Which orbitals need the T2′ condition

Example 1: the molecule C₃H₆Si (SMILES C=C=C[SiH3]), in the valence orbitals of 6-31G

The molecule C₃H₆Si (SMILES C=C=C[SiH3], with its heavy atoms numbered from the left). Its nuclei are fixed at these points, in Å:
C1 −0.344 −2.384 0
C2 0.238 −1.227 0
C3 0.766 −0.044 0
Si −0.23 1.555 0
H5 −0.591 −2.895 0.916
H6 −0.591 −2.895 −0.916
H7 1.845 0.049 0
H8 0.128 2.327 1.195
H9 0.128 2.327 −1.195
H10 −1.659 1.251 0
We keep 22 electrons in 22 localized RHF/6-31G valence orbitals, freeze 16 core electrons and leave out everything beyond the span of the intrinsic atomic orbitals (built on a minimal ANO-RCC basis). Filled in Hartree–Fock: 1 = σ(C1–C2), 2 = π(C1–C2), 3 = σ(C1–H5), 4 = σ(C1–H6), 5 = σ(C2–C3), 6 = πz(C2–C3), 7 = σ(C3–Si), 8 = σ(C3–H7), 9 = σ(Si–H8), 10 = σ(Si–H9), 11 = σ(Si–H10). Empty: 12 = σ*(C1–C2), 13 = π*(C1–C2), 14 = σ*(C1–H5), 15 = σ*(C1–H6), 16 = σ*(C2–C3), 17 = πz*(C2–C3), 18 = σ*(C3–Si), 19 = σ*(C3–H7), 20 = σ*(Si–H8), 21 = σ*(Si–H9), 22 = σ*(Si–H10).

H is the Hamiltonian in these orbitals, defined by its integrals rounded to doubles, and E₀ is its lowest singlet energy, in this finite basis and not the continuum. Energies are in millihartree, measured from the Hartree–Fock energy, rounded to −405.85528 hartree. Hartree–Fock means the solution that our iterations reach, which need not be the lowest. Bounds are proved, rounding errors included, and other numbers are only computed. The bounds are rounded outwards, and the windows between them come from the printed numbers, as do percentages. A solve can stop short of its optimum, usually by under 0.1 millihartree, so two solves of the same program can differ slightly.

A lower bound L comes from a semidefinite program that writes H − L as a sum of squares, plus terms that vanish at this electron number and spin. The P, Q and G conditions supply the squares O†O in which O is a sum of terms a_p a_q (P), of terms a†_p a†_q (Q), or of terms a†_p a_q and a constant (G). The T2′ condition supplies (C + u)†(C + u) + (C + v)(C + v)†, whose three-body parts cancel. Here C is a sum of cubic terms a†_p a_q a_r, and u and v are sums of single annihilators. We use the doublet part of T2′, in which C has spin ½ and is a sum of terms E_pq a_r, where E_pq = a†_p↑ a_q↑ + a†_p↓ a_q↓. The dual program minimizes the energy over one- and two-electron density matrices that give the vanishing terms a zero mean and no allowed square a negative one. No real state need have these relaxed density matrices. A square's mean is a quadratic form in its coefficients, so each condition says that this form's matrix has no negative eigenvalue. To write it, we normal-order the terms with respect to Hartree–Fock, and count distinct products of spin-orbital operators as orthonormal.

An upper bound comes from a trial state, for which we try two or more choices of orbitals and starting point, suggested by a rough solve with T2′, and keep the most promising. Apart from the bound, we compute the state's second-order perturbation correction, from a random sample of its terms if there are too many to sum.

A selected-CI trial state of about 1 million determinants in localized orbitals gives E₀ ≤ −253.6, and second-order perturbation theory would lower its energy by 0.70. P, Q and G give E₀ ≥ −351.4, so the window between the bounds is 97.8 wide.

The whole T2′ matrix has rows for 22³ = 10648 index triples pqr. It gives E₀ ≥ −257.0, a window of 3.4. To see which orbitals it needs, we now allow only the triples with all three indices in a set A, and let u and v range over all orbitals. Each round tries adding each group of orbitals to A, and also loosening the rule so that a triple needs one index fewer in A, and keeps the change that gains most per new triple. We stop once we have 94% of the whole matrix's gain or 70% of its triples, or when only one group is left. A group's change in occupation is the sum of |occupation − Hartree–Fock occupation| over its orbitals.
group | orbitals | change in occupation in the trial state | in the relaxed density matrices of P, Q and G
σ(C1–C2) | 1, 12 | 0.038 | 0.055
π(C1–C2) | 2, 13 | 0.146 | 0.189
C1–H bonds | 3, 4, 14, 15 | 0.090 | 0.127
σ(C2–C3) | 5, 16 | 0.039 | 0.056
πz(C2–C3) | 6, 17 | 0.144 | 0.190
σ(C3–Si) | 7, 18 | 0.052 | 0.090
σ(C3–H7) | 8, 19 | 0.047 | 0.068
Si–H bonds | 9–11, 20–22 | 0.145 | 0.213

Before trying a change, we find the lowest and the fifth-lowest eigenvalue of the enlarged T2′ matrix at the present relaxed density matrices, in thousandths. A negative eigenvalue is a violation, and any above −0.05 is shown as 0. We also find the excess pair energy: how much lower the relaxed density matrices put the mean of H's double excitations ij → ab, from occupied to empty orbitals, than the trial state does. It counts the excitations whose four indices would contain an allowed triple for the first time. We leave it out where it is negligible for every change, and altogether if the relaxed one-electron density matrix, with either none or all of the triples, is far from the trial state's.

We start with π(C1–C2) and Si–H bonds, where the trial state changes the occupations most. That allows 8³ = 512 triples and gives E₀ ≥ −344.6, a window of 91.0.

Round 1, with A = {2, 9–11, 13, 20–22}.
change | new triples | lowest eigenvalue | fifth | excess pair energy
σ(C1–C2) | 488 | −3.5 | −2.2 | 9.0
C1–H bonds | 1216 | −10.5 | −8.1 | 18.8
σ(C2–C3) | 488 | −4.1 | −3.3 | 8.8
πz(C2–C3) | 488 | −12.2 | −6.5 | 10.9
σ(C3–Si) | 488 | −13.6 | −11.4 | 10.9
σ(C3–H7) | 488 | −11.2 | −4.9 | 5.8
looser rule | 2688 | −16.0 | −13.8 | 22.5
Gains (here and below, from the unrounded bounds), largest first: looser rule 12.0, σ(C3–Si) 9.7, C1–H bonds 4.8, πz(C2–C3) 2.3, σ(C3–H7) 1.4, σ(C2–C3) 0.78, σ(C1–C2) 0.30.
We add σ(C3–Si), which allows 10³ = 1000 triples and gives E₀ ≥ −334.9, a window of 81.3.

Round 2, with A = {2, 7, 9–11, 13, 18, 20–22}.
change | new triples | lowest eigenvalue | fifth | excess pair energy
σ(C1–C2) | 728 | −6.0 | −3.6 | 9.5
C1–H bonds | 1744 | −12.7 | −9.1 | 19.5
σ(C2–C3) | 728 | −8.6 | −5.4 | 13.1
πz(C2–C3) | 728 | −15.2 | −10.4 | 13.7
σ(C3–H7) | 728 | −17.1 | −8.6 | 9.0
looser rule | 3600 | −18.7 | −14.3 | 26.5
Gains, largest first: looser rule 14.6, πz(C2–C3) 6.2, C1–H bonds 5.6, σ(C3–H7) 5.4, σ(C2–C3) 3.5, σ(C1–C2) 0.74.
We add πz(C2–C3), which allows 12³ = 1728 triples and gives E₀ ≥ −328.7, a window of 75.1.

Round 3, with A = {2, 6, 7, 9–11, 13, 17, 18, 20–22}.
change | new triples | lowest eigenvalue | fifth | excess pair energy
σ(C1–C2) | 1016 | −8.5 | −4.5 | 14.5
C1–H bonds | 2368 | −18.1 | −13.3 | 17.7
σ(C2–C3) | 1016 | −12.9 | −6.6 | 18.9
σ(C3–H7) | 1016 | −20.8 | −10.6 | 10.8
looser rule | 4320 | −22.5 | −16.0 | 28.3
Gains, largest first: looser rule 21.7, C1–H bonds 11.0, σ(C3–H7) 9.9, σ(C2–C3) 7.1, σ(C1–C2) 2.2.
We add σ(C3–H7), which allows 14³ = 2744 triples and gives E₀ ≥ −318.8, a window of 65.2.

Round 4, with A = {2, 6–11, 13, 17–22}.
change | new triples | lowest eigenvalue | fifth | excess pair energy
σ(C1–C2) | 1352 | −11.7 | −5.8 | 14.9
C1–H bonds | 3088 | −19.9 | −14.9 | 17.8
σ(C2–C3) | 1352 | −16.6 | −9.5 | 16.0
looser rule | 4704 | −24.0 | −14.5 | 25.6
Gains, largest first: looser rule 25.3, σ(C2–C3) 16.3, C1–H bonds 13.0, σ(C1–C2) 4.0.
We add σ(C2–C3), which allows 16³ = 4096 triples and gives E₀ ≥ −302.5, a window of 48.9.

Round 5, with A = {2, 5–11, 13, 16–22}.
change | new triples | lowest eigenvalue | fifth | excess pair energy
σ(C1–C2) | 1736 | −14.8 | −8.6 | 11.6
C1–H bonds | 3904 | −22.7 | −16.5 | 18.0
looser rule | 4608 | −17.4 | −13.9 | 13.0
Gains, largest first: looser rule 20.2, C1–H bonds 18.0, σ(C1–C2) 13.1.
We add σ(C1–C2), which allows 18³ = 5832 triples and gives E₀ ≥ −289.4, a window of 35.8.

So 55% of the triples gain 62.0 of the possible 94.4, or 66%.

Example 2: dimethylsilane with its C1–Si–C3–H9 dihedral at 180°, in the valence orbitals of 6-31G

The definitions and methods carry over from above, with every symbol now referring to this example.

Dimethylsilane (C₂H₈Si, SMILES C[SiH2]C, with its heavy atoms numbered from the left), turned about its Si–C3 bond so that the dihedral C1–Si–C3–H9 is 180° (from 60°). Its nuclei are fixed at these points, in Å:
C1 1.325 −0.555 −0.783
Si −0.466 −0.191 −0.269
C3 −0.466 0.907 1.28
H4 1.359 −1.182 −1.669
H5 1.868 0.359 −1.009
H6 1.868 −1.071 0.005
H7 −1.161 −1.453 0.021
H8 −1.161 0.501 −1.364
H9 −1.478 1.137 1.604
H10 0.042 0.423 2.11
H11 0.039 1.849 1.092
We keep 20 electrons in 20 localized RHF/6-31G valence orbitals, freeze 14 core electrons and leave out everything beyond the span of the intrinsic atomic orbitals (built on a minimal ANO-RCC basis). Filled in Hartree–Fock: 1 = σ(C1–Si), 2 = σ(C1–H4), 3 = σ(C1–H5), 4 = σ(C1–H6), 5 = σ(Si–C3), 6 = σ(Si–H7), 7 = σ(Si–H8), 8 = σ(C3–H9), 9 = σ(C3–H10), 10 = σ(C3–H11). Empty: 11 = σ*(C1–Si), 12 = σ*(C1–H4), 13 = σ*(C1–H5), 14 = σ*(C1–H6), 15 = σ*(Si–C3), 16 = σ*(Si–H7), 17 = σ*(Si–H8), 18 = σ*(C3–H9), 19 = σ*(C3–H10), 20 = σ*(C3–H11).

Energies are in millihartree, measured from the Hartree–Fock energy, rounded to −369.24368 hartree.

A selected-CI trial state of about 2 million determinants in localized orbitals gives E₀ ≤ −185.2, and second-order perturbation theory would lower its energy by 0.11. P, Q and G give E₀ ≥ −255.8, so the window between the bounds is 70.6 wide.

The whole T2′ matrix has rows for 20³ = 8000 index triples pqr. It gives E₀ ≥ −186.6, a window of 1.4. To see which orbitals it needs, we now allow only the triples with at least one index in a set A, and let u and v range over all orbitals. Each round tries adding each group of orbitals to A, and keeps the change that gains most.
group | orbitals | change in occupation in the trial state | in the relaxed density matrices of P, Q and G
σ(C1–Si) | 1, 11 | 0.050 | 0.076
σ(C1–H4) | 2, 12 | 0.045 | 0.059
σ(C1–H5) | 3, 13 | 0.045 | 0.059
σ(C1–H6) | 4, 14 | 0.045 | 0.059
σ(Si–C3) | 5, 15 | 0.050 | 0.076
σ(Si–H7) | 6, 16 | 0.047 | 0.068
σ(Si–H8) | 7, 17 | 0.047 | 0.068
σ(C3–H9) | 8, 18 | 0.045 | 0.059
σ(C3–H10) | 9, 19 | 0.045 | 0.059
σ(C3–H11) | 10, 20 | 0.044 | 0.059

Round 1, with A empty.
change | new triples | lowest eigenvalue | fifth | excess pair energy
σ(C1–Si) | 2168 | −28.1 | −16.1 | 26.1
σ(C1–H4) | 2168 | −18.4 | −12.8 | 14.4
σ(C1–H5) | 2168 | −19.4 | −13.2 | 14.4
σ(C1–H6) | 2168 | −19.4 | −13.2 | 14.4
σ(Si–C3) | 2168 | −28.1 | −16.1 | 26.1
σ(Si–H7) | 2168 | −27.9 | −17.9 | 17.2
σ(Si–H8) | 2168 | −27.9 | −17.9 | 17.2
σ(C3–H9) | 2168 | −18.4 | −12.8 | 14.4
σ(C3–H10) | 2168 | −19.4 | −13.2 | 14.4
σ(C3–H11) | 2168 | −19.4 | −13.2 | 14.4
Gains (here and below, from the unrounded bounds), largest first: σ(Si–C3) 16.2, σ(C1–Si) 16.2, σ(Si–H7) 11.6, σ(Si–H8) 11.6, σ(C1–H4) 11.5, σ(C1–H5) 11.5, σ(C1–H6) 11.5, σ(C3–H9) 11.5, σ(C3–H10) 11.5, σ(C3–H11) 11.5.
We add σ(Si–C3), which allows 20³ − 18³ = 2168 triples and gives E₀ ≥ −239.5, a window of 54.3.

Round 2, with A = {5, 15}.
change | new triples | lowest eigenvalue | fifth | excess pair energy
σ(C1–Si) | 1736 | −24.4 | −13.9 | 17.0
σ(C1–H4) | 1736 | −17.6 | −12.6 | 11.9
σ(C1–H5) | 1736 | −18.6 | −13.2 | 12.8
σ(C1–H6) | 1736 | −18.6 | −13.2 | 12.8
σ(Si–H7) | 1736 | −21.1 | −12.5 | 8.3
σ(Si–H8) | 1736 | −21.1 | −12.5 | 8.3
σ(C3–H9) | 1736 | −14.1 | −8.2 | 4.6
σ(C3–H10) | 1736 | −14.6 | −8.3 | 4.6
σ(C3–H11) | 1736 | −14.7 | −8.3 | 4.6
Gains, largest first: σ(C1–Si) 17.8, σ(C1–H4) 11.8, σ(C1–H6) 11.8, σ(C1–H5) 11.7, σ(Si–H7) 11.1, σ(Si–H8) 11.1, σ(C3–H10) 10.7, σ(C3–H11) 10.7, σ(C3–H9) 10.6.
We add σ(C1–Si), which allows 20³ − 16³ = 3904 triples and gives E₀ ≥ −221.8, a window of 36.6.

Round 3, with A = {1, 5, 11, 15}.
change | new triples | lowest eigenvalue | fifth | excess pair energy
σ(C1–H4) | 1352 | −13.2 | −7.3 | 3.7
σ(C1–H5) | 1352 | −14.2 | −7.3 | 3.8
σ(C1–H6) | 1352 | −14.2 | −7.3 | 3.8
σ(Si–H7) | 1352 | −15.6 | −6.3 | 3.6
σ(Si–H8) | 1352 | −15.6 | −6.3 | 3.6
σ(C3–H9) | 1352 | −13.4 | −7.3 | 3.7
σ(C3–H10) | 1352 | −14.0 | −7.3 | 3.8
σ(C3–H11) | 1352 | −14.0 | −7.2 | 3.8
Gains, largest first: σ(C1–H5) 9.9, σ(C1–H6) 9.8, σ(C3–H10) 9.8, σ(C3–H11) 9.8, σ(C1–H4) 9.6, σ(C3–H9) 9.6, σ(Si–H7) 7.3, σ(Si–H8) 7.3.
We add σ(C1–H5), which allows 20³ − 14³ = 5256 triples and gives E₀ ≥ −211.9, a window of 26.7.

Round 4, with A = {1, 3, 5, 11, 13, 15}.
change | new triples | lowest eigenvalue | fifth | excess pair energy
σ(C1–H4) | 1016 | −8.3 | −3.1 | 1.6
σ(C1–H6) | 1016 | −9.3 | −3.4 | 1.7
σ(Si–H7) | 1016 | −12.9 | −5.7 | 2.8
σ(Si–H8) | 1016 | −14.1 | −5.8 | 2.9
σ(C3–H9) | 1016 | −12.4 | −7.2 | 3.6
σ(C3–H10) | 1016 | −12.9 | −7.1 | 3.8
σ(C3–H11) | 1016 | −13.1 | −7.1 | 3.8
Gains, largest first: σ(C3–H10) 9.7, σ(C3–H11) 9.7, σ(C3–H9) 9.5, σ(Si–H8) 6.6, σ(Si–H7) 6.2, σ(C1–H6) 4.1, σ(C1–H4) 3.9.
We add σ(C3–H10), which allows 20³ − 12³ = 6272 triples and gives E₀ ≥ −202.3, a window of 17.1.

So 78% of the triples gain 53.5 of the possible 69.2, or 77%.

Example 3: ethylene beside beryllium dihydride, 1.90 Å apart (singlet), in the valence orbitals of 6-31G

The definitions and methods carry over from above, with every symbol now referring to this example.

Ethylene beside beryllium dihydride, stacked in parallel 1.90 Å apart (atoms 1 to 6 are the first one's). Its nuclei are fixed at these points, in Å:
C1 0 0.658 −0.518
C2 0 −0.658 −0.518
H3 0.914 1.229 −0.518
H4 −0.914 1.229 −0.518
H5 −0.914 −1.229 −0.518
H6 0.914 −1.229 −0.518
Be 0 0 1.382
H8 0 −1.279 1.382
H9 0 1.279 1.382
We keep 16 electrons in 18 localized RHF/6-31G valence orbitals, freeze 6 core electrons and leave out everything beyond the span of the intrinsic atomic orbitals (built on a minimal ANO-RCC basis, with the valence p shell on Be). Filled in Hartree–Fock: 1 = σ(C1–C2), 2 = sp(C1) + sp(C2) + sp(Be), 3 = σ(C1–H3), 4 = σ(C1–H4), 5 = σ(C2–H5), 6 = σ(C2–H6), 7 = σ(Be–H8), 8 = σ(Be–H9). Empty: 9 = π*(C1–C2), 10 = σ*(C1–C2), 11 = σ*(C1–H3), 12 = σ*(C1–H4), 13 = σ*(C2–H5), 14 = σ*(C2–H6), 15 = px(Be), 16 = sp(Be), 17 = σ*(Be–H8), 18 = σ*(Be–H9).

Energies are in millihartree, measured from the Hartree–Fock energy, rounded to −93.71464 hartree.

A selected-CI trial state of about 1 million determinants in localized orbitals gives E₀ ≤ −179.0, and second-order perturbation theory would lower its energy by 0.17. P, Q and G give E₀ ≥ −244.4, so the window between the bounds is 65.4 wide.

The whole T2′ matrix has rows for 18³ = 5832 index triples pqr. It gives E₀ ≥ −180.8, a window of 1.8. To see which orbitals it needs, we now allow only the triples with at least two indices in a set A, and let u and v range over all orbitals. Each round tries adding each group of orbitals to A, and also loosening the rule so that a triple needs one index fewer in A, and keeps the change that gains most per new triple. Where two tries are the same up to symmetry, we may solve just one.
group | orbitals | change in occupation in the trial state | in the relaxed density matrices of P, Q and G
σ(C1–C2) | 1, 10 | 0.046 | 0.067
mixed(2) | 2 | 0.056 | 0.076
σ(C1–H3) | 3, 11 | 0.045 | 0.062
σ(C1–H4) | 4, 12 | 0.045 | 0.062
σ(C2–H5) | 5, 13 | 0.045 | 0.062
σ(C2–H6) | 6, 14 | 0.045 | 0.062
σ(Be–H8) | 7, 17 | 0.049 | 0.074
σ(Be–H9) | 8, 18 | 0.049 | 0.074
π(C1–C2) | 9 | 0.067 | 0.086
px(Be) | 15 | 0.008 | 0.022
sp(Be) | 16 | 0.013 | 0.029

Round 1, with A empty.
change | new triples | lowest eigenvalue | fifth | excess pair energy
σ(C1–C2) | 200 | −3.5 | −2.4 | 10.6
mixed(2) | 52 | 0 | 0 | 3.9
σ(C1–H3) | 200 | −5.1 | −3.4 | 6.5
σ(C1–H4) | 200 | −5.1 | −3.4 | 6.5
σ(C2–H5) | 200 | −5.1 | −3.4 | 6.5
σ(C2–H6) | 200 | −5.1 | −3.4 | 6.5
σ(Be–H8) | 200 | −2.9 | 0 | 4.0
σ(Be–H9) | 200 | −2.9 | 0 | 4.0
π(C1–C2) | 52 | 0 | 0 | 3.5
px(Be) | 52 | −1.9 | 0 | 1.6
sp(Be) | 52 | 0 | 0 | 2.5
Gains (here and below, from the unrounded bounds), largest first: σ(C1–H3) 1.6, σ(C1–H4) 1.6, σ(C2–H5) 1.6, σ(C2–H6) 1.6, σ(C1–C2) 0.61, σ(Be–H8) 0.18, σ(Be–H9) 0.18, px(Be) 0.04, mixed(2) 0.00, π(C1–C2) 0.00, sp(Be) 0.00.
We add σ(C1–H3), which allows 2³ + 3·2²·16 = 200 triples and gives E₀ ≥ −242.7, a window of 63.7.

Round 2, with A = {3, 11}.
change | new triples | lowest eigenvalue | fifth | excess pair energy
σ(C1–C2) | 536 | −8.2 | −6.7 | 14.8
mixed(2) | 232 | −3.7 | −2.9 | 7.3
σ(C1–H4) | 536 | −10.1 | −7.7 | 11.1
σ(C2–H5) | 536 | −9.7 | −5.6 | 8.6
σ(C2–H6) | 536 | −8.3 | −4.9 | 7.9
σ(Be–H8) | 536 | −4.5 | −3.2 | 4.5
σ(Be–H9) | 536 | −4.1 | −3.0 | 4.6
π(C1–C2) | 232 | −4.3 | −3.3 | 7.0
px(Be) | 232 | −3.6 | −2.6 | 2.7
sp(Be) | 232 | −3.0 | −2.4 | 4.2
looser rule | 1536 | −15.0 | −10.0 | 11.0
Gains, largest first: looser rule 10.9, σ(C1–H4) 6.8, σ(C1–C2) 6.0, σ(C2–H5) 3.7, σ(C2–H6) 3.4, π(C1–C2) 1.5, mixed(2) 1.4, σ(Be–H9) 0.92, sp(Be) 0.86, σ(Be–H8) 0.78, px(Be) 0.67.
We add σ(C1–H4), which allows 4³ + 3·4²·14 = 736 triples and gives E₀ ≥ −235.9, a window of 56.9.

Round 3, with A = {3, 4, 11, 12}.
change | new triples | lowest eigenvalue | fifth | excess pair energy
σ(C1–C2) | 776 | −7.1 | −6.1 | 11.4
mixed(2) | 364 | −4.4 | −2.7 | 7.7
σ(C2–H5) | 776 | −12.1 | −5.9 | 9.2
σ(C2–H6) | 776 | −12.1 | −5.9 | 9.2
σ(Be–H8) | 776 | −6.2 | −3.7 | 4.7
σ(Be–H9) | 776 | −5.6 | −3.7 | 4.8
π(C1–C2) | 364 | −5.3 | −3.1 | 7.6
px(Be) | 364 | −4.4 | −3.3 | 3.3
sp(Be) | 364 | −3.4 | −2.5 | 4.2
looser rule | 2352 | −12.7 | −9.2 | 9.8
Gains, largest first: looser rule 14.4, σ(C1–C2) 8.0, σ(C2–H5) 5.3, σ(C2–H6) 5.3, π(C1–C2) 3.6, mixed(2) 3.1, σ(Be–H9) 1.9, σ(Be–H8) 1.7, px(Be) 1.6, sp(Be) 1.6.
We add σ(C1–C2), which allows 6³ + 3·6²·12 = 1512 triples and gives E₀ ≥ −228.0, a window of 49.0.

Round 4, with A = {1, 3, 4, 10–12}.
change | new triples | lowest eigenvalue | fifth | excess pair energy
mixed(2) | 448 | −5.0 | −3.7 | 7.3
σ(C2–H5) | 920 | −12.8 | −7.6 | 10.9
σ(C2–H6) | 920 | −12.8 | −7.6 | 10.9
σ(Be–H8) | 920 | −7.7 | −4.6 | 4.8
σ(Be–H9) | 920 | −7.7 | −4.6 | 4.9
π(C1–C2) | 448 | −5.5 | −4.0 | 7.4
px(Be) | 448 | −4.7 | −3.6 | 3.0
sp(Be) | 448 | −3.9 | −3.0 | 4.6
looser rule | 2592 | −13.3 | −10.2 | 11.5
Gains, largest first: looser rule 20.4, σ(C2–H5) 9.7, σ(C2–H6) 9.7, π(C1–C2) 6.4, mixed(2) 6.1, σ(Be–H9) 3.2, σ(Be–H8) 2.9, sp(Be) 2.7, px(Be) 2.0.
We add π(C1–C2), which allows 7³ + 3·7²·11 = 1960 triples and gives E₀ ≥ −221.6, a window of 42.6.

Round 5, with A = {1, 3, 4, 9–12}.
change | new triples | lowest eigenvalue | fifth | excess pair energy
mixed(2) | 472 | −5.7 | −4.5 | 6.4
σ(C2–H5) | 956 | −13.4 | −8.5 | 9.6
σ(C2–H6) | 956 | −13.4 | −8.5 | 9.6
σ(Be–H8) | 956 | −11.8 | −6.8 | 6.0
σ(Be–H9) | 956 | −11.1 | −7.3 | 5.5
px(Be) | 472 | −5.3 | −3.9 | 3.0
sp(Be) | 472 | −6.0 | −3.4 | 6.1
looser rule | 2541 | −17.8 | −10.8 | 12.2
Gains, largest first: looser rule 20.4, σ(C2–H5) 11.8, σ(C2–H6) 11.8, mixed(2) 5.4, σ(Be–H9) 5.2, σ(Be–H8) 4.9, sp(Be) 4.1, px(Be) 2.4.
We add σ(C2–H5), which allows 9³ + 3·9²·9 = 2916 triples and gives E₀ ≥ −209.8, a window of 30.8.

Round 6, with A = {1, 3–5, 9–13}.
change | new triples | lowest eigenvalue | fifth | excess pair energy
mixed(2) | 484 | −5.2 | −4.4 | 4.6
σ(C2–H6) | 956 | −9.9 | −6.9 | 4.8
σ(Be–H8) | 956 | −11.8 | −7.3 | 5.5
σ(Be–H9) | 956 | −11.1 | −7.3 | 5.2
px(Be) | 484 | −6.0 | −4.0 | 2.9
sp(Be) | 484 | −6.0 | −3.0 | 5.2
looser rule | 2187 | −16.1 | −8.7 | 6.6
Gains, largest first: looser rule 16.0, σ(C2–H6) 10.0, σ(Be–H9) 5.8, σ(Be–H8) 5.6, mixed(2) 5.4, sp(Be) 4.5, px(Be) 2.9.
We add mixed(2), which allows 10³ + 3·10²·8 = 3400 triples and gives E₀ ≥ −204.5, a window of 25.5.

Round 7, with A = {1–5, 9–13}.
change | new triples | lowest eigenvalue | fifth | excess pair energy
σ(C2–H6) | 920 | −7.9 | −5.9 | 3.5
σ(Be–H8) | 920 | −10.5 | −7.5 | 4.5
σ(Be–H9) | 920 | −10.3 | −7.3 | 4.2
px(Be) | 472 | −4.9 | −3.7 | 2.3
sp(Be) | 472 | −5.2 | −3.8 | 3.4
looser rule | 1920 | −12.2 | −7.4 | 4.8
Gains, largest first: looser rule 14.8, σ(C2–H6) 9.5, σ(Be–H9) 7.0, σ(Be–H8) 6.8, sp(Be) 4.7, px(Be) 3.1.
We add σ(C2–H6), which allows 12³ + 3·12²·6 = 4320 triples and gives E₀ ≥ −195.0, a window of 16.0.

So 74% of the triples gain 49.4 of the possible 63.6, or 78%.

Example 4: allyl chloride with its C2–C3 bond stretched to 2.50 Å, in the valence orbitals of 6-31G

The definitions and methods carry over from above, with every symbol now referring to this example.

Allyl chloride (C₃H₅Cl, SMILES C=CCCl, with its heavy atoms numbered from the left), with its C2–C3 bond stretched from 1.49 to 2.50 Å. Its nuclei are fixed at these points, in Å:
C1 0.09 −0.609 −2.67
C2 −0.664 −0.363 −1.614
C3 0.092 0.99 0.347
Cl 0.192 −0.065 1.801
H5 −0.265 −1.2 −3.496
H6 1.092 −0.221 −2.753
H7 −1.664 −0.768 −1.54
H8 −0.622 1.776 0.596
H9 1.085 1.411 0.194
We keep 24 electrons in 21 localized RHF/6-31G valence orbitals, freeze 16 core electrons and leave out everything beyond the span of the intrinsic atomic orbitals (built on a minimal ANO-RCC basis). Filled in Hartree–Fock: 1 = σ(C1–C2), 2 = π(C1–C2), 3 = σ(C1–H5), 4 = σ(C1–H6), 5 = σ(C2–C3), 6 = σ(C2–H7), 7 = σ(C3–Cl), 8 = σ(C3–H8), 9 = σ(C3–H9), 10 = s(Cl), 11 = p(Cl), 12 = p′(Cl). Empty: 13 = σ*(C1–C2), 14 = π*(C1–C2), 15 = σ*(C1–H5), 16 = σ*(C1–H6), 17 = σ*(C2–C3), 18 = σ*(C2–H7), 19 = σ*(C3–Cl), 20 = σ*(C3–H8), 21 = σ*(C3–H9).

Energies are in millihartree, measured from the Hartree–Fock energy, rounded to −575.73863 hartree.

A selected-CI trial state of about 1 million determinants in localized orbitals gives E₀ ≤ −260.3, and second-order perturbation theory would lower its energy by 0.30. P, Q and G give E₀ ≥ −333.2, so the window between the bounds is 72.9 wide.

The whole T2′ matrix has rows for 21³ = 9261 index triples pqr. It gives E₀ ≥ −263.0, a window of 2.7. To see which orbitals it needs, we now allow only the triples with at least two indices in a set A, and let u and v range over all orbitals. Each round tries adding each group of orbitals to A, and also loosening the rule so that a triple needs one index fewer in A, and keeps the change that gains most per new triple.
group | orbitals | change in occupation in the trial state | in the relaxed density matrices of P, Q and G
σ(C1–C2) | 1, 13 | 0.041 | 0.059
π(C1–C2) | 2, 14 | 0.179 | 0.227
C1–H bonds | 3, 4, 15, 16 | 0.093 | 0.132
σ(C2–C3) | 5, 17 | 0.398 | 0.441
σ(C2–H7) | 6, 18 | 0.049 | 0.069
σ(C3–Cl) | 7, 19 | 0.076 | 0.096
C3–H bonds | 8, 9, 20, 21 | 0.095 | 0.132
s(Cl) | 10 | 0.004 | 0.006
p(Cl) | 11 | 0.006 | 0.009
p′(Cl) | 12 | 0.003 | 0.006

Round 1, with A empty.
change | new triples | lowest eigenvalue | fifth | excess pair energy
σ(C1–C2) | 236 | −4.9 | −3.0 | 12.3
π(C1–C2) | 236 | −16.1 | −8.8 | 18.7
C1–H bonds | 880 | −10.7 | −9.2 | 18.3
σ(C2–C3) | 236 | −7.2 | −1.5 | 11.1
σ(C2–H7) | 236 | −6.1 | −4.2 | 7.9
σ(C3–Cl) | 236 | −4.7 | −2.9 | 5.9
C3–H bonds | 880 | −14.4 | −12.6 | 17.1
s(Cl) | 61 | 0 | 0 | 0.2
p(Cl) | 61 | 0 | 0 | 0.2
p′(Cl) | 61 | 0 | 0 | 0.1
Gains (here and below, from the unrounded bounds), largest first: C3–H bonds 10.4, C1–H bonds 8.3, π(C1–C2) 2.8, σ(C2–H7) 1.8, σ(C1–C2) 1.4, σ(C3–Cl) 0.64, σ(C2–C3) 0.09, s(Cl) 0.01, p(Cl) 0.01, p′(Cl) 0.01.
We add π(C1–C2), which allows 2³ + 3·2²·19 = 236 triples and gives E₀ ≥ −330.3, a window of 70.0.

Round 2, with A = {2, 14}.
change | new triples | lowest eigenvalue | fifth | excess pair energy
σ(C1–C2) | 644 | −7.0 | −6.1 | 8.9
C1–H bonds | 1600 | −16.1 | −11.6 | 13.7
σ(C2–C3) | 644 | −12.4 | −8.2 | 9.4
σ(C2–H7) | 644 | −9.0 | −7.7 | 6.0
σ(C3–Cl) | 644 | −7.3 | −5.7 | 6.5
C3–H bonds | 1600 | −14.9 | −13.3 | 17.4
s(Cl) | 277 | −0.5 | −0.2 | 0.2
p(Cl) | 277 | −1.2 | −0.7 | 0.2
p′(Cl) | 277 | −0.9 | −0.3 | 0.2
looser rule | 2166 | −26.5 | −12.6 | 0.8
Gains, largest first: looser rule 17.7, C1–H bonds 16.6, C3–H bonds 11.1, σ(C2–H7) 6.5, σ(C1–C2) 6.4, σ(C2–C3) 3.1, σ(C3–Cl) 1.2, p(Cl) 0.07, p′(Cl) 0.04, s(Cl) 0.03.
We add C1–H bonds, which allows 6³ + 3·6²·15 = 1836 triples and gives E₀ ≥ −313.7, a window of 53.4.

Round 3, with A = {2–4, 14–16}.
change | new triples | lowest eigenvalue | fifth | excess pair energy
σ(C1–C2) | 1172 | −9.5 | −6.9 | 7.4
σ(C2–C3) | 1172 | −15.0 | −8.6 | 10.0
σ(C2–H7) | 1172 | −11.4 | −7.6 | 6.8
σ(C3–Cl) | 1172 | −7.6 | −5.4 | 6.6
C3–H bonds | 2464 | −16.7 | −14.3 | 17.4
s(Cl) | 565 | −0.4 | −0.2 | 0.2
p(Cl) | 565 | −1.2 | −0.6 | 0.3
p′(Cl) | 565 | −0.7 | −0.4 | 0.2
looser rule | 4050 | −18.9 | −9.2 | 3.4
Gains, largest first: looser rule 14.4, C3–H bonds 11.8, σ(C1–C2) 9.9, σ(C2–H7) 9.1, σ(C2–C3) 5.9, σ(C3–Cl) 1.7, p(Cl) 0.26, p′(Cl) 0.16, s(Cl) 0.10.
We add σ(C1–C2), which allows 8³ + 3·8²·13 = 3008 triples and gives E₀ ≥ −303.8, a window of 43.5.

Round 4, with A = {1–4, 13–16}.
change | new triples | lowest eigenvalue | fifth | excess pair energy
σ(C2–C3) | 1292 | −16.5 | −8.1 | 9.1
σ(C2–H7) | 1292 | −10.6 | −7.5 | 6.0
σ(C3–Cl) | 1292 | −7.6 | −5.2 | 6.6
C3–H bonds | 2608 | −17.5 | −14.5 | 17.6
s(Cl) | 637 | −0.5 | −0.2 | 0.2
p(Cl) | 637 | −1.2 | −0.5 | 0.3
p′(Cl) | 637 | −0.8 | −0.3 | 0.2
looser rule | 4056 | −14.7 | −8.2 | 3.8
Gains, largest first: C3–H bonds 12.2, looser rule 12.1, σ(C2–H7) 10.3, σ(C2–C3) 9.1, σ(C3–Cl) 1.9, p(Cl) 0.34, p′(Cl) 0.21, s(Cl) 0.14.
We add σ(C2–H7), which allows 10³ + 3·10²·11 = 4300 triples and gives E₀ ≥ −293.5, a window of 33.2.

Round 5, with A = {1–4, 6, 13–16, 18}.
change | new triples | lowest eigenvalue | fifth | excess pair energy
σ(C2–C3) | 1316 | −14.2 | −6.3 | 5.5
σ(C3–Cl) | 1316 | −7.5 | −5.3 | 6.6
C3–H bonds | 2560 | −17.5 | −14.5 | 17.7
s(Cl) | 661 | −0.4 | −0.3 | 0.2
p(Cl) | 661 | −0.9 | −0.6 | 0.3
p′(Cl) | 661 | −0.6 | −0.4 | 0.2
looser rule | 3630 | −12.2 | −6.0 | 1.3
Gains, largest first: C3–H bonds 12.8, σ(C2–C3) 6.9, looser rule 6.8, σ(C3–Cl) 2.1, p(Cl) 0.49, p′(Cl) 0.28, s(Cl) 0.18.
We add σ(C2–C3), which allows 12³ + 3·12²·9 = 5616 triples and gives E₀ ≥ −286.6, a window of 26.3.

Round 6, with A = {1–6, 13–18}.
change | new triples | lowest eigenvalue | fifth | excess pair energy
σ(C3–Cl) | 1244 | −11.5 | −9.1 | 9.0
C3–H bonds | 2320 | −21.3 | −16.8 | 14.9
s(Cl) | 637 | −0.7 | −0.3 | 0.4
p(Cl) | 637 | −1.7 | −0.8 | 0.5
p′(Cl) | 637 | −0.9 | −0.4 | 0.3
looser rule | 2916 | −14.6 | −9.0 | 6.9
Gains, largest first: C3–H bonds 17.2, looser rule 7.9, σ(C3–Cl) 6.2, p(Cl) 0.49, s(Cl) 0.25, p′(Cl) 0.25.
We add C3–H bonds, which allows 16³ + 3·16²·5 = 7936 triples and gives E₀ ≥ −269.4, a window of 9.1.

So 86% of the triples gain 63.8 of the possible 70.2, or 91%.